Diffusion coefficient of a generalized exclusion process with up to 2 particles a site

Each site of an infinite chain holds 0 to 2 particles. Strings of adjacent sites change at these rates:
10 ⇌ 01: 4 both ways
11 ⇌ 02: 4 forward, 2 back
20 ⇌ 11: 2 forward, 4 back
21 ⇌ 12: 1 both ways
In equilibrium the sites are independent, and 0, 1, 2 have probabilities 1/11, 2/11, 8/11. Particles are conserved, so there is no gap: if nothing else is conserved, hydrodynamics predicts that a wave of small wave number k relaxes at the rate Dk². Bound the Green–Kubo coefficient D.

Bounds are rounded outwards (lower ones down, upper ones up). Percentages come from the printed bounds, and the one after “at least” is rounded down.

The density is 18/11, and the particle number's variance per site is χ = 50/121. By the Varadhan–Spohn formula, Dχ is the infimum of ΣPc(d + δG)². The sum is over the forward moves, of probability P, rate c and particle displacement d, and δG is the change in any weighted count G of local patterns. G = 0 gives Dχ ≤ (2/121)(4) + (4/121)(4) + (8/121)(2) + (16/121) = 56/121, so D ≤ 28/25.

Upper bounds. Let N count a pattern, with * for any site. Scaling one count optimally removes b²/A, where b = ΣPc·d·δG and A = ΣPc·δG². For G = N(12) − N(21), the flux Pc, in units of 1/14641, splits by (d, δG) as (1, −1): 960, (1, 0): 4328, (1, 1): 960, (1, 2): 528. The distinct gains from a pattern of up to 3 sites that contains no 0, alone or less its mirror image:
G | b | A | D ≤
N(12) | 48/1331 | 368/1331 | 1.109
N(112) | 96/14641 | 0.2649 | 1.120
N(122) | 384/14641 | 0.2106 | 1.113
N(12) − N(21) | 96/1331 | 0.2754 | 1.075
N(112) − N(211) | 192/14641 | 0.08183 | 1.115
N(122) − N(221) | 768/14641 | 0.2553 | 1.094

Lower bounds. Take other reversible rates a, of either sign, on the same moves, such that forward minus backward rates in a window equal h(window less its last site) − h(window less its first). Then ΣPa·δG = 0 for every G, and Cauchy–Schwarz gives Dχ ≥ (ΣPad)²/Σ(Pa²/c).
With each rule padded to 2 sites, take a = 3 for 10→01, 10 for 11→02, 5 for 20→11, 2 for 21→12. Then h = 3[1] + 5[2], where brackets test a pattern. So Dχ ≥ (118/121)²/(537/242), and D ≥ 1.037.
With each rule padded to 4 sites, take a = 7 for 0100→0010, 12 for 0101→0011, 7 for 0102→0012, 12 for 1100→1010, 17 for 1101→1011, 12 for 1102→1012, 7 for 2100→2010, 12 for 2101→2011, 7 for 2102→2012, 18 for 0110→0020, 18 for 0111→0021, 20 for 0112→0022, 18 for 1110→1020, 18 for 1111→1021, 20 for 1112→1022, 14 for 2110→2020, 14 for 2111→2021, 16 for 2112→2022, 9 for 0200→0110, 9 for 0201→0111, 7 for 0202→0112, 9 for 1200→1110, 9 for 1201→1111, 7 for 1202→1112, 10 for 2200→2110, 10 for 2201→2111, 8 for 2202→2112, 2 for 0210→0120, 3 for 0211→0121, 3 for 0212→0122, 3 for 1210→1120, 4 for 1211→1121, 4 for 1212→1122, 3 for 2210→2120, 4 for 2211→2121, 4 for 2212→2122. Then h = 7[*1*] + 5[*11] + 9[*2*] + [*22] − 5[1*1] + 5[11*] − 6[112] + 6[121] + 2[2*2] − 6[211] − 3[212] + [22*] − 3[222]. So Dχ ≥ (2322/1331)²/(201813/29282), and D ≥ 1.068.

Optimizing over all patterns, or all such rates, within a window:
sites | independent choices of a | D ≥ | D ≤ | seconds
2 | 2 | 1.037 | 1.0743 | <0.01
3 | 2 | 1.037 | 1.07255 | 0.01
4 | 8 | 1.0695 | 1.07227 | 0.2
5 | 16 | 1.0698 | 1.07222 | 1
6 | 54 | 1.07182 | – | 0.7

So 1.07182 ≤ D ≤ 1.07222, a width of 0.037% of the upper bound. The uncorrelated estimate G = 0 is too high by at least 4.4%. With the same rates at other densities (a on 5 sites, G on 4):
density | bound from G = 0 | D ≥ | D ≤
34/107 | 2.043 | 1.968 | 1.985
22/23 | 1.416 | 1.308 | 1.327
150/79 | 1.025 | 1.012 | 1.013
1314/667 | 1.004 | 1.001 | 1.002